Closed-walk bounds for the Γ-matrix Kitaev model on a five-coordinated trigonal net, K = (3, 1, 3)

Spins 3/2, each with five anticommuting Hermitian matrices Γ that square to 1, sit on an infinite five-coordinated trigonal net. Its 3D cell has six sites (A1 to A6), and A6(1,0,−1) is A6 shifted by (1,0,−1) cells. Each cell's 15 bonds form three symmetry classes:
class 1, K₁ = 3: A1–A6(1,0,−1), A2–A5(1,1,0), A3–A4 (making dimers)
class 2, K₂ = 1: A1–A2(0,0,−1), A1–A4, A2–A3(0,1,0), A3–A6, A4–A5(0,1,0), A5–A6(0,0,−1) (making hexagons)
class 3, K₃ = 3: A1–A2, A1–A4(1,0,0), A2–A3, A3–A6(1,0,0), A4–A5, A5–A6 (making hexagons)
A site uses a different Γ for each of its bonds in H = Σ K ΓᵢΓⱼ. Bound the ground-state energy per site, e, without assuming a flux sector.

Bounds are rounded outwards (lower ones down, upper ones up), and any percentage after “over” down. Gaps come from the printed bounds.

Kitaev's mapping turns H into free Majorana fermions with conserved bond signs uᵢⱼ = −uⱼᵢ = ±1. For the best signs, e = −⟨|ε|⟩/2, averaged over the eigenvalues ε of Mᵢⱼ = iKuᵢⱼ. Row sums show |ε| ≤ 11. The moments μₙ = ⟨εⁿ⟩ count closed walks, and odd loops cancel against their reverses. Let w₁ be the mean product of iu around these loops, from −1 (π flux) to 1:
w₁: A1–A2–A3–A4, six squares a cell
With ΣK² = 29 at A1,
  μ₂ = 29
  μ₄ = 1437 + 216w₁
  μ₆ = 83693 + 28512w₁ + 8264v
where −1 ≤ v ≤ 1 averages the 40 further loops a cell that 6 steps can trace.

Cauchy–Schwarz gives e ≥ −√μ₂/2 ≥ −2.6926. An even polynomial that touches t = |ε| from above at 4 and 8 uses more:
  180224 + 19200t² − 192t⁴ + t⁶ − 110592t = (t − 4)²(t − 8)²(176 + 24t + t²) ≥ 0.
Averaging gives 110592⟨|ε|⟩ ≤ 544813 − 12960w₁ + 8264v, which is at most 566037, at w₁ = −1 and v = 1. So e ≥ −62893/24576 > −2.5592.

For a trial sector, take u = 1 along each bond as listed, but −1 on A1–A6(1,0,−1), A1–A4(1,0,0) and A3–A6(1,0,0), repeated in every cell. Then w₁ = −1, and this sector has μ₄ = 1221 and μ₆ = 56749. Hölder's inequality gives e ≤ −√(μ₂³/μ₄)/2 ≤ −2.2346, and polynomials under |ε| of degree 8 and 32 give −2.3786 and −2.4570. An uncertified band sum is −2.4609.

Any even polynomial above |ε| on [0, 11] bounds e from below once every loop is given its worst flux. A linear program picks one of each degree, and Sturm's theorem checks it. The last two columns describe the uncertified optimum, and like the gap they use the loop relations.
degree | loop types | e ≥ | with loop relations | relative gap to −2.4570 | touches at t | w₁
2 | 0 | −2.6926 | −2.6926 | 9.6% | 5.4 | –
4 | 1 | −2.6227 | −2.6227 | 6.7% | 5.0, 11.0 | −1
6 | 12 | −2.5580 | −2.5085 | 2.1% | 3.2, 7.2 | −0.84
8 | 48 | −2.5549 | −2.5001 | 1.8% | 2.8, 6.8, 11.0 | −1
10 | 405 | −2.5549 | −2.4880 | 1.3% | 2.5, 6.4, 7.9 | −0.96
The 11942 loop relations at degree 10 are among the linear inequalities that follow when two loops' signs fix that of a third.

The best lower bound is the table's entry for degree 10 with loop relations, from a separate polynomial that isn't printed. So −2.4880 ≤ e ≤ −2.4570. At degree 10 with the loop relations, w₁ ≥ −0.17 would force e ≥ −2.4567, so over 58% of those squares have π flux.